At which order in the interaction does each density-matrix bound fail? Nitrobenzene (C₆H₅NO₂), (8e, 8o)

The model geometry is planar C2v, with these bond lengths in Å: each N–O 1.21; C1–N 1.44; C1–C2, C1–C6 1.39; C2–C3, C5–C6 1.38; C3–C4, C4–C5 1.39; C2–H1, C6–H5 1.08; C3–H2, C5–H4 1.08; C4–H3 1.08. Angles: C2–C1–N 119°, O1–N–C1 118°, C3–C2–C1 119°, H1–C2–C1 119°, H2–C3–C2 120°. H is the Coulomb Hamiltonian of 8 electrons in the 8 active orbitals of a ¹A₁ CASSCF/6-31G solution, with 28 inner orbitals (14 a₁, 1 a₂, 3 b₁, 10 b₂) kept full. The orbitals listed are the canonical Hartree–Fock orbitals of this H. This finite model is defined by its integrals in double precision, and its lower bounds say nothing about the continuum.

Orbitals (C2v labels; main atomic weights):
1 (a₁): σ(N–O, C–N); N 2s 48%, O 2p 38%
2 (b₂): σ(N–O); O 2p 60%, N 2p 39%
3 (a₁): σ(C1–N); N 2p 50%, C1 2p 24%
4 (a₂): nonbonding π; O 2p 100%
5 (b₁): π*(N–O); O 2p 56%, N 2p 37%
6 (a₁): σ*(C1–N); N 2s 32%, C1 2p 31%, C1 2s 13%
7 (a₁): σ*(N–O, C–N); N 2p 33%, O 2p 32%, N 2s 10%
8 (b₂): σ*(N–O); N 2p 44%, O 2p 37%

The determinant Φ with occupations |22220000⟩ lies at −433.9662 hartree. E is H's lowest singlet eigenvalue, in millihartree (mEh) from there, and −E will be called the correlation energy. Now let F be Φ's Fock operator and H(λ) = F + λ(H − F), with integrals again in double precision. E(λ) is its lowest singlet eigenvalue minus ⟨Φ|H(λ)|Φ⟩. How do the lower bounds on E(λ)/λ² depend on λ?

Energy bounds are rounded outwards (lower ones down, upper ones up). The gaps and percentages that follow come from the printed numbers.

⟨H⟩ is linear in the one- and two-electron density matrices (the moments), so its minimum under conditions that every state obeys is a lower bound, here certified in interval arithmetic. The minimizing moments are called the optimum. With annihilators a, occupations n = a†a and their total N, ⟨B†B⟩ ≥ 0 for any linear combination B of monomials aa (D), a†a† (Q) or a†a (G). For aaa (T1) or a†aa (T2), the three-electron terms cancel in ⟨B†B + BB†⟩ ≥ 0. The moments are spin-invariant, and obey the sum rules ⟨X(N − 8)⟩ = ⟨XS_z⟩ = 0 for X = 1 or a†a.

The orbital energies are −1228, −870, −799, −441, 142, 591, 720, 825 mEh. As λ → 0, E/λ² tends to the MP2 energy. In it, moving electrons i,j → a,b gives −c(x² + y² − xy)/Δ, with the repulsion integrals x = (i,a|j,b) and y = (i,b|j,a), the rise Δ in orbital energies, and c = 1, 2 or 4 orderings of the indices. The largest terms are:
4,4 → 5,5: (4,5|4,5) = 196, so −196²/1166 = −32.9
2,4 → 5,7: (2,5|4,7) = 7 and (2,7|4,5) = 99, so −4×(7² + 99² − 7×99)/2173 = −16.9
2,3 → 7,8: (2,7|3,8) = −53 and (2,8|3,7) = −94, so −4×(53² + 94² − 53×94)/3214 = −8.3
1,2 → 6,8: (1,6|2,8) = 93 and (1,8|2,6) = 46, so −4×(93² + 46² − 93×46)/3514 = −7.4
3,4 → 5,8: (3,5|4,8) = −5 and (3,8|4,5) = −66, so −4×(5² + 66² − 5×66)/2207 = −7.3
2,2 → 8,8: (2,8|2,8) = 157, so −157²/3390 = −7.3
2,4 → 5,6: (2,5|4,6) = 5 and (2,6|4,5) = 59, so −4×(5² + 59² − 5×59)/2044 = −6.3
From unrounded integrals, all terms add up to −121.00 (uncertified).

Bounds on E/λ², from above by the numerically exact full-CI state Ψ, with each gap as a share of that correlation energy. Pauli caps each spin orbital at one electron, and – was not solved.
λ | weight of Φ | upper | D+Pauli | DQ | DG | DQG | DQG+T1 | DQG+T1+T2
1/32 | 0.99994 | −121.65 | −83590 (68614%) | −586 (382%) | −136.95 (13%) | −132.59 (9.0%) | −123.72 (1.7%) | –
1/16 | 0.99976 | −122.33 | −42228 (34420%) | −587 (380%) | −137.74 (13%) | −133.36 (9.0%) | −124.39 (1.7%) | –
1/8 | 0.9990 | −123.6920 | −21541 (17315%) | −589 (376%) | −139.35 (13%) | −134.95 (9.1%) | −125.78 (1.7%) | −123.6956 (0.0029%)
1/4 | 0.9958 | −126.4975 | −11187 (8744%) | −595 (370%) | −142.80 (13%) | −138.35 (9.4%) | −128.71 (1.7%) | −126.5174 (0.016%)
1/2 | 0.9816 | −132.5020 | −5988 (4419%) | −611 (361%) | −150.60 (14%) | −146.09 (10%) | −135.37 (2.2%) | −132.6222 (0.091%)
1 | 0.908 | −146.974 | −3365 (2190%) | −678 (361%) | −170.7 (16%) | −166.02 (13%) | −152.94 (4.1%) | −147.733 (0.52%)
2 | 0.375 | −205.29 | −2136 (940%) | −1488 (625%) | −240.2 (17%) | −235.1 (15%) | −220.58 (7.4%) | −209.56 (2.1%)
−1/2 | 0.9876 | −111.1041 | −8410 (7469%) | −578 (420%) | −125.67 (13%) | −121.87 (9.7%) | −113.88 (2.5%) | −111.1604 (0.051%)
−1 | 0.959 | −102.410 | −5103 (4883%) | −1369 (1237%) | −117.73 (15%) | −114.42 (12%) | −106.70 (4.2%) | −102.684 (0.27%)
seconds at λ = 1 | – | – | 0.07 | 0.1 | 0.1 | 0.2 | 0.4 | 2.0

If a gap in E goes as λᵖ, then doubling λ multiplies the gap in E/λ² by 2ᵖ⁻².
conditions | λ | p
D+Pauli | 1/32 to 1/16 | 2 + log₂(42105.67/83468.35) = 1.0
DQ | 1/32 to 1/16 | 2 + log₂(464.67/464.35) = 2.0
DG | 1/32 to 1/16 | 2 + log₂(15.41/15.30) = 2.0
DQG | 1/32 to 1/16 | 2 + log₂(11.03/10.94) = 2.0
DQG+T1 | 1/32 to 1/16 | 2 + log₂(2.06/2.07) = 2.0
DQG+T1+T2 | 1/8 to 1/4 | 2 + log₂(0.0199/0.0036) = 4.5
To judge by these couplings: D+Pauli fails already at first order; DQ, DG, DQG and DQG+T1 get the second-order (MP2) term wrong; DQG+T1+T2 has an error that falls much faster than λ².

An eigenvalue is the least value of a condition's mean square over B with coefficients of norm 1. These are uncertified, like the moments below (– if above −10⁻⁵).
λ | 1/8 | 1/4 | 1/2 | 1 | 2 | −1/2 | −1
G at the DQ optimum | −0.017 | −0.067 | −0.25 | −0.90 | −2.9 | −0.21 | −3.0
T1 at the DQG optimum | −0.00008 | −0.00035 | −0.0016 | −0.0082 | −0.074 | −0.0010 | −0.0040
T2 at the DQG optimum | −0.00012 | −0.00052 | −0.0024 | −0.013 | −0.094 | −0.0017 | −0.0065

At λ = 1/4, the DQ optimum violates G, for example on orbital 5 [π*(N–O)]. For B = a†₅↑a₅↓, B†B = (1−n₅↑)n₅↓ = n₅↓ − n₅↑n₅↓ has the rounded mean 0.000 in Ψ, but −0.003 in that optimum.

At λ = 1/4, the DQG optimum violates T1, for example on orbitals 1 [σ(N–O, C–N)], 4 [nonbonding π] and 5 [π*(N–O)]. Take B₁ = a₅↑a₁↓a₁↑ and B₂ = a₅↑a₄↓a₄↑ (braces are anticommutators).
rounded mean of | Ψ | DQG
{B₁†, B₁} = n₁↑n₁↓n₅↑ + (1−n₁↑)(1−n₁↓)(1−n₅↑) = 1 − n₁↑ − n₁↓ − n₅↑ + n₁↑n₁↓ + n₁↑n₅↑ + n₁↓n₅↑ | 0.00257 | 0.00257
{B₂†, B₂} = n₄↑n₄↓n₅↑ + (1−n₄↑)(1−n₄↓)(1−n₅↑) | 0.00002 | −0.00003
{B₁†, B₂} = [n₅↑ + (1−n₅↑)]a†₁↑a†₁↓a₄↓a₄↑ = a†₁↑a†₁↓a₄↓a₄↑ | 0.00018 | 0.00069
The last column's −0.00003 for B₂ is already impossible, and the cross term makes it worse. For B = B₁ − 3B₂, ⟨B†B + BB†⟩ = 0.00257 − 9×0.00003 − 6×0.00069 = −0.00184, against 0.00167 in Ψ.

At λ = 1/4, the DQG optimum violates T2, for example on orbitals 1 [σ(N–O, C–N)], 4 [nonbonding π] and 5 [π*(N–O)]. Take B₁ = a†₄↓a₅↑a₁↑ and B₂ = a†₁↓a₅↑a₄↑.
rounded mean of | Ψ | DQG
{B₁†, B₁} = n₁↑(1−n₄↓)n₅↑ + (1−n₁↑)n₄↓(1−n₅↑) = n₄↓ − n₁↑n₄↓ + n₁↑n₅↑ − n₄↓n₅↑ | 0.00232 | 0.00217
{B₂†, B₂} = (1−n₁↓)n₄↑n₅↑ + n₁↓(1−n₄↑)(1−n₅↑) | 0.00002 | 0.00004
{B₁†, B₂} = −[n₅↑ + (1−n₅↑)]a†₁↑a†₁↓a₄↓a₄↑ = −a†₁↑a†₁↓a₄↓a₄↑ | −0.00018 | −0.00069
In the last column the cross term's size exceeds the Cauchy–Schwarz limit √(0.00217×0.00004) = 0.00029. For B = B₁ + 3B₂, ⟨B†B + BB†⟩ = 0.00217 + 9×0.00004 − 6×0.00069 = −0.00161, against 0.00142 in Ψ.

At λ = 2, the DQ optimum violates G, for example on orbitals 4 [nonbonding π] and 5 [π*(N–O)]. For B = a†₄↑a₅↑, B†B = (1−n₄↑)n₅↑ = n₅↑ − n₄↑n₅↑ has the mean 0.450 in Ψ, but −1.000 in that optimum.

At λ = −1, the DG optimum violates Q, for example on orbitals 4 [nonbonding π] and 5 [π*(N–O)]. Take B₁ = a†₅↑a†₅↓ and B₂ = a†₄↑a†₄↓.
rounded mean of | Ψ | DG
B₁†B₁ = (1−n₅↑)(1−n₅↓) = 1 − n₅↑ − n₅↓ + n₅↑n₅↓ | 0.9704 | 0.9676
B₂†B₂ = (1−n₄↑)(1−n₄↓) = 1 − n₄↑ − n₄↓ + n₄↑n₄↓ | 0.0168 | 0.0172
B₁†B₂ = a₅↓a₅↑a†₄↑a†₄↓ = a†₄↑a†₄↓a₅↓a₅↑ | 0.1269 | 0.1334
In the last column the cross term's size exceeds the Cauchy–Schwarz limit √(0.9676×0.0172) = 0.1290. For B = B₁ − 7B₂, ⟨B†B⟩ = 0.9676 + 49×0.0172 − 14×0.1334 = −0.0572, against 0.0170 in Ψ.

The DQ gap is 22 times the DG gap with repulsion (λ = 1), and 83 times it with attraction (λ = −1).